The order of the low levels of LiH₂³⁺ (line with spacings R and 2R, R = 1.25 bohr)

Two electrons move in the continuum around fixed nuclei: Li, H(1) and H(2) lie on a line in that order, with spacings R and 2R, where R = 1.25. In atomic units Ĥ = h₁ + h₂ + 1/r₁₂, with h = −∇²/2 − 3/r_Li − 1/r_H(1) − 1/r_H(2). Energies omit the nuclear repulsion, 3/1.25 + 1/2.5 + 3/3.75 = 3.6. The point group is C∞v, of whose rotations about the z axis only multiples of 45° are used to sort the states. Levels are numbered 1¹Σ⁺, 2¹Σ⁺, … in each sector. How much of their order can be proved?

Bounds are rounded outwards (lower ones down, upper ones up). Gaps come from the printed numbers.

The states of h below −0.591 are counted by the eigenvalues above 1 of its Birman–Schwinger kernel. Expanding that in 1950 Sturmians, with a bound on the rest, shows that eigenvalue number 31 is at most 0.983, so there are only 30: 10×σ + 6×π + 3×δ + φ. Gaussian orbitals |i⟩ approximate those, and 5×σ + 2×π + δ more allow for correlation. Bounds on their residuals prove h ≥ Σ eᵢ|i⟩⟨i| − 0.591(1 − P), where P projects on all 41. These are the main ones used below, with their radius about the centre of charge, their mean inverse distance from each kind of centre (which shows where they sit) and their e:

orbital | √⟨r²⟩ | ⟨1/r_Li⟩ | ⟨1/r_H(1)⟩ | ⟨1/r_H(2)⟩ | e
1σ | 1.12 | 2.98 | 0.83 | 0.27 | −5.586
2σ | 1.15 | 0.90 | 1.43 | 0.39 | −2.647
1π | 1.73 | 0.83 | 0.66 | 0.28 | −1.999
3σ | 2.39 | 0.75 | 0.49 | 0.31 | −1.797
4σ | 2.7 | 0.44 | 0.48 | 0.95 | −1.677
2π | 2.6 | 0.45 | 0.48 | 0.38 | −1.246
5σ | 2.8 | 0.48 | 0.56 | 0.28 | −1.210
1δ | 2.9 | 0.42 | 0.41 | 0.26 | −1.097

Without repulsion a configuration has its bare energy, the sum of its e. A state with an electron outside P is only known to lie above −5.586 − 0.591 = −6.177, a ceiling on every bound from these orbitals. Bazley's projection restores part of the repulsion: by Cauchy–Schwarz, 1/r₁₂ is at least the operator that is (Q r₁₂ Q)⁻¹ on a set Q of configurations and 0 elsewhere, so that replacement lowers every level. Here Q holds all 1681 products, and the true Ĥ in the same space gives upper bounds (37 s). Each gap is relative to the level's distance below the one-electron ion at −5.582.

level | leading configuration (uncertified) | its bare energy | lower | upper | gap
1¹Σ⁺ | (1σ)² 96% | −5.586 − 5.586 = −11.172 | −9.598 | −9.448 | 3.9%
1³Σ⁺ | 1σ 2σ 96% | −5.586 − 2.647 = −8.233 | −7.554 | −7.539 | 0.77%
2¹Σ⁺ | 1σ 2σ 87% | −5.586 − 2.647 = −8.233 | −7.448 | −7.407 | 2.2%
2³Σ⁺ | 1σ 4σ 75% | −5.586 − 1.677 = −7.263 | −6.940 | −6.930 | 0.74%
1³Π | 1σ 1π 93% | −5.586 − 1.999 = −7.585 | −6.918 | −6.903 | 1.1%
3¹Σ⁺ | 1σ 4σ 66% | −5.586 − 1.677 = −7.263 | −6.914 | −6.894 | 1.5%
1¹Π | 1σ 1π 87% | −5.586 − 1.999 = −7.585 | −6.867 | −6.842 | 2.0%
3³Σ⁺ | 1σ 3σ 74% | −5.586 − 1.797 = −7.383 | −6.783 | −6.764 | 1.6%
4¹Σ⁺ | 1σ 3σ 66% | −5.586 − 1.797 = −7.383 | −6.727 | −6.682 | 4.1%
2³Π | 1σ 2π 85% | −5.586 − 1.246 = −6.832 | −6.443 | −6.429 | 1.7%
2¹Π | 1σ 2π 80% | −5.586 − 1.246 = −6.832 | −6.431 | −6.413 | 2.2%
4³Σ⁺ | 1σ 5σ 80% | −5.586 − 1.210 = −6.796 | −6.396 | −6.383 | 1.6%
5¹Σ⁺ | 1σ 5σ 77% | −5.586 − 1.210 = −6.796 | −6.388 | −6.370 | 2.3%
1³Δ | 1σ 1δ 89% | −5.586 − 1.097 = −6.683 | −6.309 | −6.298 | 1.5%
1¹Δ | 1σ 1δ 89% | −5.586 − 1.097 = −6.683 | −6.309 | −6.297 | 1.7%

The same calculation puts every other level at −6.259 or above, so exactly 5·1 + 3·2 + 4·3 + 3·6 = 41 states lie lower, counting each level's spin and spatial degeneracy. The proved order is 1¹Σ⁺ < 1³Σ⁺ < 2¹Σ⁺ < 2³Σ⁺ < {1³Π, 3¹Σ⁺} < 1¹Π < 3³Σ⁺ < 4¹Σ⁺ < {2³Π, 2¹Π} < {4³Σ⁺, 5¹Σ⁺} < {1³Δ, 1¹Δ}, with overlapping enclosures in braces. Repulsion puts 3¹Σ⁺ below 1¹Π, although 1σ 4σ starts 0.322 above 1σ 1π.

Separate Temple–Lehmann bounds with correlated Gaussians narrow 1¹Σ⁺ to [−9.4598244, −9.4597973], 1³Σ⁺ to [−7.541842, −7.541720] and 1³Π to [−6.906642, −6.906310].

Where one configuration makes up at least half of both a triplet and a singlet of the same symmetry, the best of these enclosures test Hund's rule. The means are those of the pure configuration in each spin:

configuration | levels | ⟨r₁₂⟩ | ⟨1/r₁₂⟩ | singlet − triplet | lower level
1σ 2σ | 1³Σ⁺, 2¹Σ⁺ | 1.60, 1.49 | 0.731, 0.916 | [0.093720, 0.134842] | triplet
1σ 4σ | 2³Σ⁺, 3¹Σ⁺ | 3.23, 3.22 | 0.374, 0.421 | [0.016, 0.046] | triplet
1σ 1π | 1³Π, 1¹Π | 1.63, 1.52 | 0.736, 0.863 | [0.039310, 0.064642] | triplet
1σ 3σ | 3³Σ⁺, 4¹Σ⁺ | 2.00, 1.95 | 0.617, 0.736 | [0.037, 0.101] | triplet
1σ 2π | 2³Π, 2¹Π | 2.82, 2.80 | 0.433, 0.455 | [−0.002, 0.030] | undecided
1σ 5σ | 4³Σ⁺, 5¹Σ⁺ | 2.63, 2.62 | 0.462, 0.476 | [−0.005, 0.026] | undecided
1σ 1δ | 1³Δ, 1¹Δ | 2.76, 2.76 | 0.421, 0.425 | [−0.011, 0.012] | undecided